Two-electron density-matrix bounds for H₂AlAsH₂, (8e, 8o)

The model geometry is Cs, with these bond lengths in Å: Al–As 2.46; Al–H1 1.59; Al–H2 1.59; As–H3, As–H4 1.53. Angles: H1–Al–As 121°, H2–Al–As 120°, H3–As–Al 89°. Dihedrals: H1–Al–As–H3 −45°, H2–Al–As–H3 135°. H is the Coulomb Hamiltonian of 8 electrons in the 8 natural orbitals of a ¹A′ CASSCF/cc-pVDZ solution, with 21 inner orbitals (16 a′, 5 a″) kept full. This finite model is defined by its integrals in double precision, and its lower bounds say nothing about the continuum.

Orbitals (Cs labels; main atomic weights; outer means beyond the valence shells):
1 (a′): on As; As 4p 51%, As 4s 29%
2 (a′): σ(Al–H1); H1 1s 55%, Al 3p 29%
3 (a′): σ(As–H); As 4p 59%, H3/H4 1s 35%
4 (a″): σ(As–H); H3/H4 1s 52%, As 4p 46%
5 (a″): σ*(As–H); As 4p 51%, H3/H4 1s 46%
6 (a′): σ*(Al–H, As–H); H3/H4 1s 37%, As 4p 32%
7 (a′): σ*(Al–H1); H1 1s 31%, Al 3p 21%, Al 3s 19%
8 (a″): outer As d

The determinant Φ with occupations |22220000⟩ lies at −2478.4015 hartree. E is H's lowest singlet eigenvalue, in millihartree (mEh) from there, and −E will be called the correlation energy. How closely does each positivity condition bound E, and what does it forbid?

Energy bounds are rounded outwards (lower ones down, upper ones up). The gaps and percentages that follow come from the printed numbers, and are rounded down where marked ≥.

⟨H⟩ is linear in the one- and two-electron density matrices (the moments), so its minimum under conditions that every state obeys is a lower bound, here certified in interval arithmetic. The minimizing moments are called the optimum. With annihilators a, occupations n = a†a and their total N, ⟨B†B⟩ ≥ 0 for any linear combination B of monomials aa (D), a†a† (Q) or a†a (G). For aaa (T1) or a†aa (T2), the three-electron terms cancel in ⟨B†B + BB†⟩ ≥ 0. The moments are spin-invariant, and obey the sum rules ⟨X(N − 8)⟩ = ⟨XS_z⟩ = 0 for X = 1 or a†a. So the 8 electrons form 10 singlet and 18 triplet pairs, as do the 8 holes. The 583 distinct moments fill blocks of these sizes.
operators | A′ | A″
D, Q, spin 0 | 21 | 15
D, Q, spin 1 | 13 | 15
G, spin 0 | 34 | 30
G, spin 1 | 34 | 30
T1, spin 1/2 | 85 | 83
T1, spin 3/2 | 25 | 31
T2, spin 1/2 | 260 | 252
T2, spin 3/2 | 110 | 114

H couples Φ by V = 101 mEh to a function with occupations |22111100⟩ that lies Δ = 1127 above it, so those two alone reach about Δ/2 − √(V² + Δ²/4) = −9.0. Full CI (900 ¹A′ functions) gives a state Ψ with the leading weights |22220000⟩ 0.951, |22111100⟩ 0.010, |20220020⟩ 0.0060, |22202000⟩ 0.0059, |22022000⟩ 0.0040, |20220110⟩ 0.0032 and occupations 1.987, 1.977, 1.970, 1.965, 0.038, 0.030, 0.021, 0.010. Ψ proves E ≤ −57.0022 and is numerically exact, so a lower bound's gap to that is its own slack. Among cheaper upper bounds, CISD (81 functions) gives −55.06, CISDT (289 functions) gives −55.25 and CISDTQ (611 functions) gives −56.978.

In the ladder, Pauli caps each spin orbital at one electron. An eigenvalue is the least value of a condition's mean square over B with coefficients of norm 1, and the last column has those below −10⁻⁵ of the next two conditions, at each optimum.
conditions | E ≥ | gap | gap over −E | seconds | eigenvalues
D | −2567 | 2509.9978 | 4403% | 0.2 | Q −3.0, G −12
D+Pauli | −1612 | 1554.9978 | 2728% | 0.2 | Q −1.0, G −4.5
DQ | −163.9 | 106.8978 | 188% | 0.2 | G −0.37, T1 −0.11
DG | −67.91 | 10.9078 | 19% | 0.2 | Q −0.025, T1 −0.024
DQG | −65.20 | 8.1978 | 14% | 0.3 | T1 −0.0087, T2 −0.014
DQG+T1 | −58.576 | 1.5738 | 2.8% | 0.9 | T2 −0.0035
DQG+T2 | −57.0722 | 0.0700 | 0.12% | 5.7 | T1 −0.00001
DQG+T1+T2 | −57.0693 | 0.0671 | 0.12% | 5.9 | –

D alone lets orbital 4 [σ(As–H)] hold 3.67 electrons, and Pauli closes 38% of the D gap.

The D+Pauli optimum violates Q, for example on orbitals 2 [σ(Al–H1)] and 3 [σ(As–H)]. For B = a†₂↑a†₃↓, B†B = (1−n₂↑)(1−n₃↓) = 1 − n₂↑ − n₃↓ + n₂↑n₃↓ has the mean 0.001 in Ψ, but −0.649 in that optimum. In all, Q closes 93% of the D+Pauli gap. Imposing this inequality alone gives E ≥ −1602, or 0.7% of the gain from Q. All of Q on these 2 orbitals gives E ≥ −1465, or 10% of that gain.

The DQ optimum violates G, for example on orbitals 6 [σ*(Al–H, As–H)] and 8 [outer As d]. Take B₁ = a†₆↑a₈↓ and B₂ = a†₈↑a₆↓.
rounded mean of | Ψ | DQ
B₁†B₁ = (1−n₆↑)n₈↓ = n₈↓ − n₆↑n₈↓ | 0.004 | 0.006
B₂†B₂ = n₆↓(1−n₈↑) = n₆↓ − n₆↓n₈↑ | 0.014 | 0.004
B₁†B₂ = a†₈↓a₆↑a†₈↑a₆↓ = −a†₈↑a†₈↓a₆↓a₆↑ | −0.003 | −0.038
In the last column the cross term's size exceeds the Cauchy–Schwarz limit √(0.006×0.004) = 0.005. For B = B₁ + B₂, ⟨B†B⟩ = 0.006 + 0.004 − 2×0.038 = −0.066, against 0.012 in Ψ. In all, G closes 92% of the DQ gap. Imposing this 2×2 block alone gives E ≥ −162.3, or 1.6% of the gain from G. All of G on these 2 orbitals gives E ≥ −157.8, or 6.2% of that gain.

The DG optimum violates Q, for example on orbitals 3, 4 [σ(As–H)] and 5 [σ*(As–H)]. Take B₁ = a†₅↑a†₅↓, B₂ = a†₄↑a†₄↓ and B₃ = a†₃↑a†₃↓.
rounded mean of | Ψ | DG
B₁†B₁ = (1−n₅↑)(1−n₅↓) = 1 − n₅↑ − n₅↓ + n₅↑n₅↓ | 0.9729 | 0.9754
B₂†B₂ = (1−n₄↑)(1−n₄↓) = 1 − n₄↑ − n₄↓ + n₄↑n₄↓ | 0.0098 | 0.0080
B₃†B₃ = (1−n₃↑)(1−n₃↓) = 1 − n₃↑ − n₃↓ + n₃↑n₃↓ | 0.0072 | 0.0045
B₁†B₂ = a₅↓a₅↑a†₄↑a†₄↓ = a†₄↑a†₄↓a₅↓a₅↑ | −0.0768 | −0.0938
B₁†B₃ = a₅↓a₅↑a†₃↑a†₃↓ = a†₃↑a†₃↓a₅↓a₅↑ | −0.0637 | −0.0684
B₂†B₃ = a₄↓a₄↑a†₃↑a†₃↓ = a†₃↑a†₃↓a₄↓a₄↑ | 0.0080 | 0.0020
For B = B₁ + 5B₂ + 5B₃, the last column gives ⟨B†B⟩ = 0.9754 + 25×0.0080 + 25×0.0045 − 10×0.0938 − 10×0.0684 + 50×0.0020 = −0.2341, against 0.3929 in Ψ. In all, Q closes 25% of the DG gap. Imposing this 3×3 block alone gives E ≥ −67.88, or 1.1% of the gain from Q. All of Q on these 3 orbitals gives E ≥ −67.84, or 2.6% of that gain.

The DQG optimum violates T1, for example on orbitals 1 [on As], 3 [σ(As–H)], 6 [σ*(Al–H, As–H)] and 8 [outer As d]. Take B₁ = a₃↓a₃↑a₁↑, B₂ = a₆↓a₆↑a₁↑ and B₃ = a₈↓a₈↑a₁↑ (braces are anticommutators).
rounded mean of | Ψ | DQG
{B₁†, B₁} = n₁↑n₃↑n₃↓ + (1−n₁↑)(1−n₃↑)(1−n₃↓) = 1 − n₁↑ − n₃↑ − n₃↓ + n₁↑n₃↑ + n₁↑n₃↓ + n₃↑n₃↓ | 0.9723 | 0.9777
{B₂†, B₂} = n₁↑n₆↑n₆↓ + (1−n₁↑)(1−n₆↑)(1−n₆↓) | 0.0092 | 0.0047
{B₃†, B₃} = n₁↑n₈↑n₈↓ + (1−n₁↑)(1−n₈↑)(1−n₈↓) | 0.0029 | 0.0020
{B₁†, B₂} = [n₁↑ + (1−n₁↑)]a†₃↑a†₃↓a₆↓a₆↑ = a†₃↑a†₃↓a₆↓a₆↑ | −0.0444 | −0.0574
{B₁†, B₃} = [n₁↑ + (1−n₁↑)]a†₃↑a†₃↓a₈↓a₈↑ = a†₃↑a†₃↓a₈↓a₈↑ | −0.0058 | 0.0137
{B₂†, B₃} = [n₁↑ + (1−n₁↑)]a†₆↑a†₆↓a₈↓a₈↑ = a†₆↑a†₆↓a₈↓a₈↑ | 0.0026 | 0.0040
For B = B₁ + 9B₂ − 9B₃, the last column gives ⟨B†B + BB†⟩ = 0.9777 + 81×0.0047 + 81×0.0020 − 18×0.0574 − 18×0.0137 − 162×0.0040 = −0.4074, against 0.8364 in Ψ. In all, T1 closes 81% of the DQG gap. Imposing this 3×3 block alone gives E ≥ −65.12, or 1.2% of the gain from T1. All of T1 on these 4 orbitals gives E ≥ −65.09, or 1.7% of that gain.

The DQG optimum violates T2, for example on orbitals 1 [on As], 4 [σ(As–H)], 6 [σ*(Al–H, As–H)] and 8 [outer As d]. Take B₁ = a†₄↓a₆↑a₁↑ and B₂ = a†₁↓a₈↑a₁↑.
rounded mean of | Ψ | DQG
{B₁†, B₁} = n₁↑(1−n₄↓)n₆↑ + (1−n₁↑)n₄↓(1−n₆↑) = n₄↓ − n₁↑n₄↓ + n₁↑n₆↑ − n₄↓n₆↑ | 0.0094 | 0.0033
{B₂†, B₂} = n₁↑(1−n₁↓)n₈↑ + (1−n₁↑)n₁↓(1−n₈↑) | 0.0016 | 0.0006
{B₁†, B₂} = −[n₁↑ + (1−n₁↑)]a†₁↓a†₆↑a₈↑a₄↓ = −a†₁↓a†₆↑a₈↑a₄↓ | −0.0015 | −0.0034
In the last column the cross term's size exceeds the Cauchy–Schwarz limit √(0.0033×0.0006) = 0.0014. For B = B₁ + B₂, ⟨B†B + BB†⟩ = 0.0033 + 0.0006 − 2×0.0034 = −0.0029, against 0.0080 in Ψ. In all, T2 closes 99.1% of the DQG gap. Imposing this 2×2 block alone gives E ≥ −65.12, or 1.0% of the gain from T2. All of T2 on these 4 orbitals gives E ≥ −65.02, or 2.2% of that gain.

T2 closes 96% of the DQG+T1 gap. Its eigenvalue −0.0035 at that optimum belongs to B = 0.29 n₇↓a₇↑ − 0.27 n₂↓a₆↑ − 0.26 n₂↑a₆↑ − 0.25 n₂↑a₇↑ − 0.24 n₂↓a₇↑ + …

The optima's moments, here and above, are uncertified. In this selection, n with no arrow counts both spins, and S is an orbital's spin.
rounded mean of | Ψ | DQG+T1+T2 | DQG+T1 | DQG | DQ
n₁ | 1.987 | 1.987 | 1.986 | 1.979 | 1.923
n₂ | 1.977 | 1.977 | 1.976 | 1.976 | 1.948
n₃ | 1.970 | 1.970 | 1.969 | 1.965 | 1.922
n₄ | 1.965 | 1.965 | 1.964 | 1.963 | 1.921
n₅ | 0.038 | 0.039 | 0.040 | 0.041 | 0.079
n₆ | 0.030 | 0.030 | 0.032 | 0.033 | 0.076
n₇ | 0.021 | 0.021 | 0.021 | 0.022 | 0.052
n₈ | 0.010 | 0.010 | 0.011 | 0.019 | 0.079
a†₇↑a†₇↓a₂↓a₂↑ | −0.079 | −0.079 | −0.078 | −0.080 | −0.116
a†₅↑a†₅↓a₄↓a₄↑ | −0.077 | −0.077 | −0.077 | −0.088 | −0.148
a†₅↑a†₅↓a₃↓a₃↑ | −0.064 | −0.064 | −0.063 | −0.062 | −0.138
S₃·S₄ | −0.009 | −0.009 | −0.007 | −0.006 | −0.031
S₅·S₆ | −0.008 | −0.008 | −0.006 | −0.005 | −0.028

So −57.0693 ≤ E ≤ −57.0022. CISD provably holds at least 55.06/65.20 ≥ 84.4% of the correlation energy by DQG, and 55.06/57.0693 ≥ 96.4% by DQG+T1+T2.